# A lower bound from local energies: 6 electrons in 5 orbitals of the anion O=[C-]C=S

The anion C₂HOS⁻ (SMILES O=[C-]C=S, with its heavy atoms numbered from the left). It lies in the xy plane. Bond lengths in Å: O–C2 1.19; C2–C3 1.29. We keep 6 electrons in 5 atom-centred combinations of RHF/cc-pVDZ orbitals, and freeze the other 32. They are 1 = p(O), 2 = p(C2), 3 = pz(C2), 4 = pz(C3), 5 = pz(S). Only the Coulomb integrals (pp|qq) and the larger exchange integrals (pq|pq) are kept, and the mean field of the others is included in h. Off-diagonal elements of h that are smaller than 20 millihartree are dropped.

H = Σ h_pq E_pq + ½ Σ (pq|rs) (E_pq E_rs − δ_qr E_ps), where E_pq = a†_p↑ a_q↑ + a†_p↓ a_q↓. It is defined by these rounded integrals, in units of 5 millihartree, with h_pq = h_qp and (pq|rs) = (qp|rs) = (rs|pq). Any others are zero.
h11 = −376, h22 = −350, h33 = −345, h44 = −320, h55 = −267, h12 = −39, h34 = −38, h45 = −17
(11|11) = 161, (11|22) = 75, (11|33) = 78, (11|44) = 46, (11|55) = 30, (22|22) = 124, (22|33) = 111, (22|44) = 69, (22|55) = 42, (33|33) = 124, (33|44) = 70, (33|55) = 39, (44|44) = 117, (44|55) = 51, (55|55) = 91
(23|23) = 6

Proved bounds are rounded outwards, and the gaps between them come from the printed numbers. Means, estimates and other approximate numbers below are rounded one at a time, so a list of them can miss its exact total in the last digit, and one that shows as zero may just be small. The bounds and gains that are used to compare choices come from unrounded coefficients, so a proof with rounded ones can differ from them. Choices that are combined are tuned again together, so their gains do not simply add.

The aim is to bound the lowest energy E with three up and three down electrons from below, using only a guess at the sizes of the ground state's amplitudes.

## A trial state

For an upper bound use a Gutzwiller state ψ. Start from the determinant with these molecular orbitals, given as unnormalized combinations of orbitals 1 to 5:
two electrons in each of (2, 1, 0, 0, 0), (0, 0, 20, 18, 1) and (0, 0, −2, 1, 20)
Expand it in occupations of the original orbitals, and multiply each term by g_p for every doubly occupied p, with g = (0.7, 0.7, 0.55, 0.95, 0.7).
Let z1 be the number of electrons in orbital 1 minus one, m1 its up electrons minus its down electrons, and so on. Summing exactly over the determinants of ψ gives, after rounding,
⟨z⟩ ≈ (0.45, −0.45, −0.10, 0.13, 0.97)
⟨z²⟩ ≈ (0.51, 0.51, 0.35, 0.37, 0.97)
The off-diagonal elements of h contribute −143.167 to its energy and the rest of H −1050.933, both rounded up, so E ≤ −1194.10.

## One square for each pair of determinants

Choose any positive number u_I for each determinant I. If H connects I and J by the element t, take the vector v = u_J |I⟩ ± u_I |J⟩, with the sign of t. The nonnegative operator |t| v v†/(u_I u_J) has that same element, and has |t| u_J/u_I and |t| u_I/u_J on its diagonal. Subtracting one of these for every such pair leaves a diagonal operator, with the values
e_I = H_II − Σ_J |H_IJ| u_J/u_I, summed over J ≠ I.
So E is at least the lowest of these local energies, which is Barta's inequality. The off-diagonal elements of H are the h_pq, for an electron that moves between p and q, and the exchange integrals (pq|pq), for two opposite spins that change places or a pair that moves. Measure the local energies from −1087, the lowest H_II, and write a determinant by what each orbital holds.

Taking every u = 1 gives Gershgorin's bound.

The lowest local energies are those of these determinants, and of any with the same sum:
|20↑↓2⟩: 6 − 2·39 − 2·38 − 17 = −165
|↑↓↓↑2⟩: 20 − 2·39 − 2·38 − 17 = −151
|↑↓↑↓2⟩: 26 − 2·39 − 2·38 − 17 − 6 = −151
So E ≥ −1087 − 165 = −1252. The mean local energy, weighted by u², is about 7.48.
That mean is the energy of u itself when the signs are ignored, so no choice of u can give a bound above it.

## Improving the guess

Raising u for a determinant raises its own local energy and lowers its neighbours'. So u should grow where the local energy is lowest. Take u to be a product of factors g^f, like a Jastrow factor, where each f is a simple function of the occupations. These are the families to try:
- each orbital's charge: z1, z2, z3, z4, z5
- Gutzwiller factors: z1², z2², z3², z4², z5²
- spins across the strong hops: m1 m2, m3 m4, m4 m5
- charges across the strong hops: z1 z2, z3 z4, z4 z5
- both ends of a strong hop charged: z1² z2², z3² z4², z4² z5²
- other pairs of charges: z1 z3, z1 z4, z2 z3, z2 z4, z2 z5
- other coupled spins: m2 m3
A family is promising if it accounts for much of the variation in the local energy. So each round shows the share of its variance, weighted by u², that a least-squares fit gains from the family. But the bound depends only on the lowest local energies, so a family helps only if it tells those determinants from their neighbours. The last column is the lowest local energy with that family added, when all the g are tuned to make it highest (computed, not proved). We take the best by that column, for up to four rounds. After each choice we tune the g with a preference for values near 1, round them, and then adjust them in steps of 0.01 to raise the bound. That preference, as well as the rounding, can leave the bound below the value in the table.

## Round 1

| family | share of the variance | lowest local energy |
| --- | --- | --- |
| each orbital's charge | 63% | −139.7 |
| Gutzwiller factors | 15% | −132.4 |
| spins across the strong hops | 14% | −136.5 |
| charges across the strong hops | 11% | −140.9 |
| both ends of a strong hop charged | 7% | −142.1 |
| other pairs of charges | 26% | −151.3 |
| other coupled spins | 0% | −165.0 |

Take Gutzwiller factors. Tuning, rounding and adjusting the g gives
u = 1.35^(z1²) · 0.81^(z2²) · 1.1^(z3²) · 0.73^(z4²) · 1.97^(z5²)

The lowest local energies are those of these determinants, and of any with the same sum, where the ratios are shown rounded:
|20↑↓2⟩: 6 − 78·0.9145 − 76·0.8030 − 17·0.3706 ≈ −132.66
|↑↓↓↑2⟩: 20 − 78·1.0935 − 76·0.8030 − 17·0.3706 ≈ −132.62
|↑↓↑↓2⟩: 26 − 78·1.0935 − 76·0.8030 − 17·0.3706 − 6·1.0000 ≈ −132.62
So E ≥ −1087 − 132.66 = −1219.66. The mean local energy, weighted by u², is about 19.99.

## Round 2

| family | share of the variance | lowest local energy |
| --- | --- | --- |
| each orbital's charge | 65% | −114.9 |
| spins across the strong hops | 6% | −131.4 |
| charges across the strong hops | 18% | −126.3 |
| both ends of a strong hop charged | 2% | −131.4 |
| other pairs of charges | 19% | −115.5 |
| other coupled spins | 1% | −132.4 |

Take each orbital's charge. Tuning, rounding and adjusting the g gives
u = 0.78^(z1²) · 0.93^(z2²) · 0.65^(z3²) · 1.14^(z4²) · 1.18^(z5²) · 1.33^(z1) · 0.68^(z2) · 0.77^(z3) · 0.88^(z4) · 1.65^(z5)

The lowest local energies are those of these determinants, and of any with the same sum, where the ratios are shown rounded:
|↑↓↓↑2⟩: 20 − 39·1.419 − 38·0.847 − 38·0.648 − 39·0.371 − 17·0.515 ≈ −115.38
|↑↓↑↓2⟩: 26 − 39·1.419 − 38·0.847 − 38·0.648 − 39·0.371 − 17·0.515 − 6·1.000 ≈ −115.38
|↑202↓⟩: 79 − 76·1.181 − 39·1.640 − 17·1.941 − 6·1.282 ≈ −115.41
So E ≥ −1087 − 115.41 = −1202.41. The mean local energy, weighted by u², is about −48.92.

## Round 3

| family | share of the variance | lowest local energy |
| --- | --- | --- |
| spins across the strong hops | 25% | −111.4 |
| charges across the strong hops | 35% | −109.8 |
| both ends of a strong hop charged | 9% | −110.6 |
| other pairs of charges | 35% | −108.6 |
| other coupled spins | 3% | −114.9 |

Take other pairs of charges. Tuning, rounding and adjusting the g gives
u = 0.85^(z1²) · 0.83^(z2²) · 0.77^(z3²) · 0.95^(z4²) · 1.64^(z5²) · 1.14^(z1) · 0.67^(z2) · 0.7^(z3) · 0.84^(z4) · 2.21^(z5) · 1.39^(z1 z3) · 1.69^(z1 z4) · 1.07^(z2 z3) · 1.35^(z2 z4) · 0.85^(z2 z5)

The lowest local energies are those of these determinants, and of any with the same sum, where the ratios are shown rounded:
|20↑↓2⟩: 6 − 78·0.7081 − 38·0.8459 − 38·0.6326 − 17·0.2343 ≈ −109.40
|20022⟩: 38 − 76·1.182 − 78·0.735 ≈ −109.16
|02↑2↓⟩: 233 − 78·3.0192 − 17·4.8329 − 38·0.6509 ≈ −109.39
So E ≥ −1087 − 109.4 = −1196.4. The mean local energy, weighted by u², is about −70.31.

## Round 4

| family | share of the variance | lowest local energy |
| --- | --- | --- |
| spins across the strong hops | 37% | −108.6 |
| charges across the strong hops | 0% | −108.6 |
| both ends of a strong hop charged | 1% | −108.6 |
| other coupled spins | 8% | −108.6 |

None of these beats the previous table's best by more than 2 millihartree, so stop.

## Where the slack is

The bound is about 2.30 below the upper bound. In ψ the squares account for 1.26 of that, and local energies above the lowest for 1.04. A perfect u would give about −1194.32 (computed, not proved), which is the lowest energy if every off-diagonal element of H is made negative. That is E itself, to these digits, so the fermions' signs cost nothing here.

## Result

So −1196.40 ≤ E ≤ −1194.10 is proved for this Hamiltonian. The window is 2.30 wide (about 12 millihartree). Diagonalizing in floating point gives E ≈ −1194.32, which isn't part of the proof.

# The same method for 6 electrons in 5 orbitals of the molecule COC(C)O with its C3–C4 bond stretched to 2.75 Å

The molecule C₃H₈O₂ (SMILES COC(C)O, with its heavy atoms numbered from the left), with its C3–C4 bond stretched from 1.53 to 2.75 Å. Bond lengths in Å: C1–H6 1.09. We keep 6 electrons in 5 atom-centred combinations of RHF/6-31G* orbitals, and freeze the other 36. They are 1 = sp(C1→H6), 2 = s(H6), 3 = p(O5), 4 = sp(C3→C4), 5 = sp(C4→C3). Only the Coulomb integrals (pp|qq) are kept, and the mean field of the others is included in h. Off-diagonal elements of h that are smaller than 30 millihartree are dropped.

H = Σ h_pq E_pq + ½ Σ (pq|rs) (E_pq E_rs − δ_qr E_ps), where E_pq = a†_p↑ a_q↑ + a†_p↓ a_q↓. It is defined by these rounded integrals, in units of 5 millihartree, with h_pq = h_qp and (pq|rs) = (qp|rs) = (rs|pq). Any others are zero.
h11 = −330, h22 = −279, h33 = −417, h44 = −343, h55 = −251, h12 = −81, h14 = −7, h34 = −15, h45 = −18
(11|11) = 162, (11|22) = 100, (11|33) = 35, (11|44) = 38, (11|55) = 24, (22|22) = 163, (22|33) = 28, (22|44) = 30, (22|55) = 21, (33|33) = 153, (33|44) = 64, (33|55) = 35, (44|44) = 129, (44|55) = 55, (55|55) = 114

The aim is to bound the lowest energy E with three up and three down electrons from below, using only a guess at the sizes of the ground state's amplitudes.

## A trial state

For an upper bound use a Gutzwiller state ψ. Start from the determinant with these molecular orbitals, given as unnormalized combinations of orbitals 1 to 5:
two electrons in each of (50, 48, 0, 2, −1), (0, 0, 50, 4, −5) and (1, 0, 2, 25, 50)
Expand it in occupations of the original orbitals, and multiply each term by g_p for every doubly occupied p, with g = (0.9, 0.75, 0.7, 0.9, 0.2).
Summing exactly over the determinants of ψ gives, after rounding,
⟨z⟩ ≈ (0.11, −0.11, 0.97, 0.04, −0.01)
⟨z²⟩ ≈ (0.41, 0.41, 0.97, 0.17, 0.15)
The off-diagonal elements of h contribute −188.94 to its energy and the rest of H −1256.92, both rounded up, so E ≤ −1445.86.

## One square for each pair of determinants

The off-diagonal elements of H are the h_pq, for an electron that moves between p and q. Measure the local energies from −1292, the lowest H_II, and write a determinant by what each orbital holds.

Taking every u = 1 gives Gershgorin's bound.

The lowest local energies are those of these determinants, and of any with the same sum:
|↑↓2↓↑⟩: 0 − 2·81 − 2·18 − 15 − 2·7 = −227
|↑↓2↑↓⟩: 0 − 2·81 − 2·18 − 15 = −213
|202↑↓⟩: 36 − 2·81 − 2·18 − 15 − 7 = −184
So E ≥ −1292 − 227 = −1519. The mean local energy, weighted by u², is about 29.96.

## Improving the guess

Take u to be a product of factors g^f, like a Jastrow factor, where each f is a simple function of the occupations. These are the families to try:
- each orbital's charge: z1, z2, z3, z4, z5
- Gutzwiller factors: z1², z2², z3², z4², z5²
- spins across the strong hops: m1 m2
- charges across the strong hops: z1 z2
- both ends of a strong hop charged: z1² z2²
- other pairs of charges: z1 z3, z1 z4, z3 z4, z3 z5, z4 z5
- other coupled spins: m1 m4, m3 m4, m4 m5
The last column is the lowest local energy with that family added, when all the g are tuned to make it highest (computed, not proved).

## Round 1

| family | share of the variance | lowest local energy |
| --- | --- | --- |
| each orbital's charge | 51% | −214.2 |
| Gutzwiller factors | 20% | −175.9 |
| spins across the strong hops | 14% | −206.0 |
| charges across the strong hops | 39% | −207.3 |
| both ends of a strong hop charged | 6% | −207.3 |
| other pairs of charges | 25% | −208.5 |
| other coupled spins | 3% | −189.3 |

Take Gutzwiller factors. Tuning, rounding and adjusting the g gives
u = 0.93^(z1²) · 0.95^(z2²) · 4.24^(z3²) · 0.77^(z4²) · 0.72^(z5²)

The lowest local energies are those of these determinants, and of any with the same sum, where the ratios are shown rounded:
|202↑↓⟩: 36 − 162·1.13186 − 36·0.55440 − 7·0.82796 − 15·0.18160 ≈ −175.84
|↑↓↑2↓⟩: 75 − 162·0.8835 − 15·5.5065 − 18·0.9351 − 7·1.2078 ≈ −176.01
|20202⟩: 101 − 162·1.13186 − 36·1.80375 − 14·1.39645 − 30·0.30630 ≈ −176.04
So E ≥ −1292 − 176.04 = −1468.04. The mean local energy, weighted by u², is about 19.82.

## Round 2

| family | share of the variance | lowest local energy |
| --- | --- | --- |
| each orbital's charge | 57% | −166.4 |
| spins across the strong hops | 6% | −168.9 |
| charges across the strong hops | 54% | −168.6 |
| both ends of a strong hop charged | 4% | −166.1 |
| other pairs of charges | 29% | −160.7 |
| other coupled spins | 5% | −170.4 |

Take other pairs of charges. Tuning, rounding and adjusting the g gives
u = 0.8^(z1²) · 1.04^(z2²) · 1.61^(z3²) · 0.48^(z4²) · 0.28^(z5²) · 1.13^(z1 z3) · 0.96^(z1 z4) · 0.99^(z3 z4) · 0.3^(z4 z5)

The lowest local energies are those of these determinants, and of any with the same sum, where the ratios are shown rounded:
|↑↓2↓↑⟩: 0 − 81·0.94016 − 81·0.73628 − 18·0.45253 − 18·0.44352 − 15·0.29814 − 7·0.45657 − 7·0.35044 ≈ −162.04
|02202⟩: 164 − 162·1.41476 − 36·2.30190 − 30·0.45237 ≈ −161.63
|0↑↓22⟩: 199 − 15·9.4985 − 14·8.3333 − 81·1.2480 ≈ −161.23
So E ≥ −1292 − 162.05 = −1454.05. The mean local energy, weighted by u², is about −20.50.

## Round 3

| family | share of the variance | lowest local energy |
| --- | --- | --- |
| each orbital's charge | 53% | −156.7 |
| spins across the strong hops | 7% | −157.6 |
| charges across the strong hops | 48% | −158.8 |
| both ends of a strong hop charged | 2% | −156.5 |
| other coupled spins | 4% | −156.6 |

Take both ends of a strong hop charged. Tuning, rounding and adjusting the g gives
u = 0.42^(z1²) · 0.58^(z2²) · 2^(z3²) · 0.58^(z4²) · 0.3^(z5²) · 1.14^(z1 z3) · 0.97^(z1 z4) · 0.99^(z3 z4) · 1.01^(z3 z5) · 0.4^(z4 z5) · 3.42^(z1² z2²)

The lowest local energies are those of these determinants, and of any with the same sum, where the ratios are shown rounded:
|↑↓202⟩: 70 − 36·2.2533 − 81·0.9791 − 81·0.7089 − 30·0.3380 − 7·0.2515 ≈ −159.75
|02202⟩: 164 − 162·1.4107 − 36·2.3230 − 30·0.3972 ≈ −160.08
|0↑↓22⟩: 199 − 14·9.95484 − 15·7.40850 − 81·1.33952 ≈ −160.00
So E ≥ −1292 − 160.08 = −1452.08. The mean local energy, weighted by u², is about −44.54.

## Round 4

| family | share of the variance | lowest local energy |
| --- | --- | --- |
| each orbital's charge | 54% | −154.4 |
| spins across the strong hops | 7% | −156.1 |
| charges across the strong hops | 52% | −156.4 |
| other coupled spins | 6% | −155.9 |

Take each orbital's charge. Tuning, rounding and adjusting the g gives
u = 0.49^(z1²) · 0.5^(z2²) · 1.82^(z3²) · 0.46^(z4²) · 0.51^(z5²) · 0.99^(z1 z3) · 0.97^(z1 z4) · 0.62^(z3 z4) · 1.19^(z3 z5) · 0.51^(z4 z5) · 3.37^(z1² z2²) · 0.83^(z1) · 0.72^(z2) · 1.81^(z3) · 1.32^(z4) · 0.69^(z5)

The lowest local energies are those of these determinants, and of any with the same sum, where the ratios are shown rounded:
|↑↓2↓↑⟩: 0 − 81·0.94227 − 81·0.72346 − 18·0.46152 − 18·0.45849 − 15·0.18432 − 7·0.23331 − 7·0.23144 ≈ −157.50
|20202⟩: 101 − 162·1.02943 − 36·2.10176 − 14·0.64865 − 30·0.22679 ≈ −157.32
|02↑2↓⟩: 163 − 162·1.3543 − 15·5.3156 − 14·0.8030 − 18·0.5622 ≈ −157.49
So E ≥ −1292 − 157.51 = −1449.51. The mean local energy, weighted by u², is about −106.90.

## Where the slack is

The bound is about 3.65 below the upper bound. In ψ the squares account for 1.85 of that, and local energies above the lowest for 1.80. A perfect u would make all the local energies equal, and give about −1445.93 (computed, not proved), which is the lowest energy if every off-diagonal element of H is made negative. That is E itself, to these digits, so the fermions' signs cost nothing here.

## Result

So −1449.51 ≤ E ≤ −1445.86 is proved for this Hamiltonian. The window is 3.65 wide (about 18 millihartree). Diagonalizing in floating point gives E ≈ −1445.93, which isn't part of the proof.

# The same method for two C–H σ bonds and one C–O π bond of the molecule CC(=O)C(C)Cl with its C1–H7, C1–H8 and C1–H9 bonds stretched to 1.65 Å

The molecule C₄H₇ClO (SMILES CC(=O)C(C)Cl, with its heavy atoms numbered from the left), with its C1–H7, C1–H8 and C1–H9 bonds stretched from 1.09 to 1.65 Å. Bond lengths in Å: C2–O 1.20. We keep 6 electrons in 6 atom-centred combinations of RHF/6-31G orbitals, and freeze the other 50. They are 1 = sp(C1→H7), 2 = s(H7), 3 = sp(C1→H9), 4 = s(H9), 5 = p(C2), 6 = p(O). Only the Coulomb integrals (pp|qq) and the larger exchange integrals (pq|pq) are kept, and the mean field of the others is included in h. Off-diagonal elements of h that are smaller than 30 millihartree are dropped.

H = Σ h_pq E_pq + ½ Σ (pq|rs) (E_pq E_rs − δ_qr E_ps), where E_pq = a†_p↑ a_q↑ + a†_p↓ a_q↓. It is defined by these rounded integrals, in units of 5 millihartree, with h_pq = h_qp and (pq|rs) = (qp|rs) = (rs|pq). Any others are zero.
h11 = −443, h22 = −334, h33 = −445, h44 = −340, h55 = −355, h66 = −370, h12 = −35, h13 = −14, h15 = −20, h34 = −36, h56 = −36
(11|11) = 141, (11|22) = 74, (11|33) = 113, (11|44) = 57, (11|55) = 60, (11|66) = 41, (22|22) = 142, (22|33) = 56, (22|44) = 38, (22|55) = 41, (22|66) = 31, (33|33) = 141, (33|44) = 74, (33|55) = 59, (33|66) = 43, (44|44) = 140, (44|55) = 40, (44|66) = 37, (55|55) = 129, (55|66) = 74, (66|66) = 162
(13|13) = 11

The aim is to bound the lowest energy E with three up and three down electrons from below, using only a guess at the sizes of the ground state's amplitudes.

## A trial state

For an upper bound use a Gutzwiller state ψ. Start from the determinant with these molecular orbitals, given as unnormalized combinations of orbitals 1 to 6:
two electrons in each of (15, 20, 1, −1, 3, 0), (1, −1, 14, 20, 0, 0) and (0, −2, 0, 0, 9, 20)
Expand it in occupations of the original orbitals, and multiply each term by g_p for every doubly occupied p, with g = (0.95, 0.4, 1, 0.4, 0.95, 0.45).
Summing exactly over the determinants of ψ gives, after rounding,
⟨z⟩ ≈ (0.06, −0.08, 0.06, −0.06, −0.23, 0.25)
⟨z²⟩ ≈ (0.30, 0.28, 0.30, 0.29, 0.37, 0.37)
The off-diagonal elements of h contribute −199.886 to its energy and the rest of H −1400.797, both rounded up, so E ≤ −1600.68.

## One square for each pair of determinants

The off-diagonal elements of H are the h_pq, for an electron that moves between p and q, and the exchange integrals (pq|pq), for two opposite spins that change places or a pair that moves. Measure the local energies from −1460, the lowest H_II, and write a determinant by what each orbital holds.

Taking every u = 1 gives Gershgorin's bound.

The lowest local energies are those of these determinants, and of any with the same sum:
|↑↓↑↓↓↑⟩: 0 − 4·36 − 2·35 − 2·20 = −254
|↑↓↓↑↓↑⟩: 11 − 4·36 − 2·35 − 2·20 − 2·14 − 11 = −282
|↑↓↓↑↑↓⟩: 11 − 4·36 − 2·35 − 2·14 − 11 = −242
So E ≥ −1460 − 282 = −1742. The mean local energy, weighted by u², is about −36.61.

## Improving the guess

Take u to be a product of factors g^f, like a Jastrow factor, where each f is a simple function of the occupations. These are the families to try:
- each orbital's charge: z1, z2, z3, z4, z5, z6
- Gutzwiller factors: z1², z2², z3², z4², z5², z6²
- spins across the strong hops: m1 m2, m1 m3, m1 m5, m3 m4, m5 m6
- charges across the strong hops: z1 z2, z1 z3, z1 z5, z3 z4, z5 z6
- both ends of a strong hop charged: z1² z2², z1² z3², z1² z5², z3² z4², z5² z6²
- other pairs of charges: z1 z4, z1 z6, z2 z3, z2 z5, z3 z5, z3 z6
The last column is the lowest local energy with that family added, when all the g are tuned to make it highest (computed, not proved).

## Round 1

| family | share of the variance | lowest local energy |
| --- | --- | --- |
| each orbital's charge | 9% | −282.0 |
| Gutzwiller factors | 39% | −226.0 |
| spins across the strong hops | 21% | −201.4 |
| charges across the strong hops | 29% | −235.0 |
| both ends of a strong hop charged | 16% | −231.9 |
| other pairs of charges | 36% | −282.0 |

Take spins across the strong hops. Tuning, rounding and adjusting the g gives
u = 0.81^(m1 m2) · 0.97^(m1 m3) · 0.92^(m1 m5) · 0.81^(m3 m4) · 0.9^(m5 m6)

The lowest local energies are those of these determinants, and of any with the same sum, where the ratios are shown rounded:
|↑↓↑↓↓↑⟩: 0 − 72·0.8351 − 72·0.8280 − 70·0.7682 − 40·0.6914 ≈ −201.17
|↑↓↓↑↓↑⟩: 11 − 72·0.8280 − 72·0.7857 − 70·0.7228 − 40·0.6506 − 28·0.5855 − 11·0.3643 ≈ −202.21
|200202⟩: 137 − 142·1.23457 − 72·1.11111 − 40·1.08696 − 28·1.03093 − 11·1.00000 ≈ −201.65
So E ≥ −1460 − 202.21 = −1662.21. The mean local energy, weighted by u², is about −51.70.

## Round 2

| family | share of the variance | lowest local energy |
| --- | --- | --- |
| each orbital's charge | 9% | −185.3 |
| Gutzwiller factors | 20% | −190.1 |
| charges across the strong hops | 36% | −175.6 |
| both ends of a strong hop charged | 7% | −178.5 |
| other pairs of charges | 32% | −175.3 |

Take other pairs of charges. Tuning, rounding and adjusting the g gives
u = 0.71^(m1 m2) · 0.98^(m1 m3) · 0.91^(m1 m5) · 0.69^(m3 m4) · 0.84^(m5 m6) · 1.07^(z1 z4) · 1.29^(z1 z6) · 1.13^(z2 z3) · 0.9^(z2 z5) · 0.92^(z3 z5) · 1.01^(z3 z6)

The lowest local energies are those of these determinants, and of any with the same sum, where the ratios are shown rounded:
|↑↓↓↑↑↓⟩: 11 − 72·0.9231 − 70·0.7646 − 72·0.6762 − 28·0.5276 − 11·0.2898 ≈ −175.63
|↑↓20↑↓⟩: 61 − 36·1.47885 − 36·1.42029 − 36·1.01338 − 35·0.94336 − 36·0.84082 − 35·0.64529 − 14·0.72918 ≈ −175.93
|20↑↓↓↑⟩: 63 − 35·1.5168 − 35·1.3078 − 36·0.9752 − 36·0.8343 − 36·0.7235 − 36·0.5707 − 20·0.9524 − 14·0.6710 ≈ −176.04
So E ≥ −1460 − 176.04 = −1636.04. The mean local energy, weighted by u², is about −64.58.

## Round 3

| family | share of the variance | lowest local energy |
| --- | --- | --- |
| each orbital's charge | 9% | −161.6 |
| Gutzwiller factors | 14% | −170.1 |
| charges across the strong hops | 14% | −164.9 |
| both ends of a strong hop charged | 3% | −167.8 |

Take each orbital's charge. Tuning, rounding and adjusting the g gives
u = 0.71^(m1 m2) · 0.98^(m1 m3) · 0.92^(m1 m5) · 0.68^(m3 m4) · 0.66^(m5 m6) · 1.13^(z1 z4) · 1.35^(z1 z6) · 1.08^(z2 z3) · 0.82^(z2 z5) · 1.02^(z3 z5) · 1.11^(z3 z6) · 1.04^(z1) · 1.01^(z2) · 1.02^(z3) · 0.97^(z4) · 0.81^(z5) · 1.17^(z6)

The lowest local energies are those of these determinants, and of any with the same sum, where the ratios are shown rounded:
|↑↓↓↑↑↓⟩: 11 − 36·1.0362 − 35·0.7788 − 35·0.7345 − 36·0.7008 − 36·0.6337 − 36·0.4967 − 14·0.5244 − 14·0.5044 − 11·0.2754 ≈ −162.62
|↑↑↓↓↓↑⟩: 11 − 11·3.6311 − 36·0.8771 − 14·1.9041 − 14·1.8315 − 20·1.0761 − 36·0.4204 − 20·0.6528 ≈ −162.53
|202002⟩: 154 − 72·1.56835 − 70·1.50794 − 72·0.87073 − 40·0.88144 ≈ −162.43
So E ≥ −1460 − 162.63 = −1622.63. The mean local energy, weighted by u², is about −83.98.

## Round 4

| family | share of the variance | lowest local energy |
| --- | --- | --- |
| Gutzwiller factors | 13% | −157.9 |
| charges across the strong hops | 23% | −153.4 |
| both ends of a strong hop charged | 1% | −156.3 |

Take charges across the strong hops. Tuning, rounding and adjusting the g gives
u = 0.86^(m1 m2) · 0.96^(m1 m5) · 0.52^(m3 m4) · 0.37^(m5 m6) · 1.19^(z1 z4) · 1.42^(z1 z6) · 1.32^(z2 z3) · 0.96^(z2 z5) · 1.3^(z3 z5) · 1.38^(z3 z6) · 0.97^(z1) · 0.89^(z2) · 0.97^(z3) · 0.87^(z4) · 0.96^(z5) · 1.43^(z6) · 1.25^(z1 z2) · 1.28^(z1 z3) · 1.24^(z1 z5) · 0.78^(z3 z4) · 0.55^(z5 z6)

The lowest local energies are those of these determinants, and of any with the same sum, where the ratios are shown rounded:
|↑↓↓↑↓↑⟩: 11 − 36·0.9620 − 36·0.7433 − 35·0.7198 − 36·0.5979 − 35·0.6060 − 36·0.4336 − 28·0.3354 − 20·0.2489 − 20·0.2438 − 11·0.1843 ≈ −155.20
|2↑0↓↓↑⟩: 41 − 36·1.1993 − 36·1.0810 − 14·2.7478 − 35·0.9268 − 36·0.4186 − 11·1.0000 − 20·0.4192 − 14·0.5963 ≈ −154.80
|202002⟩: 154 − 72·1.5553 − 70·1.4887 − 72·0.8551 − 40·0.7792 ≈ −154.93
So E ≥ −1460 − 155.21 = −1615.21. The mean local energy, weighted by u², is about −121.52.

## Where the slack is

The bound is about 14.53 below the upper bound. In ψ the squares account for 8.54 of that, and local energies above the lowest for 5.99. A perfect u would make all the local energies equal, and give about −1602.59 (computed, not proved), which is the lowest energy if every off-diagonal element of H is made negative. The rest of the way to E is the price of ignoring the signs, which can't all be favourable around every loop of moves.

## Result

So −1615.21 ≤ E ≤ −1600.68 is proved for this Hamiltonian. The window is 14.53 wide (about 73 millihartree). Diagonalizing in floating point gives E ≈ −1601.71, which isn't part of the proof.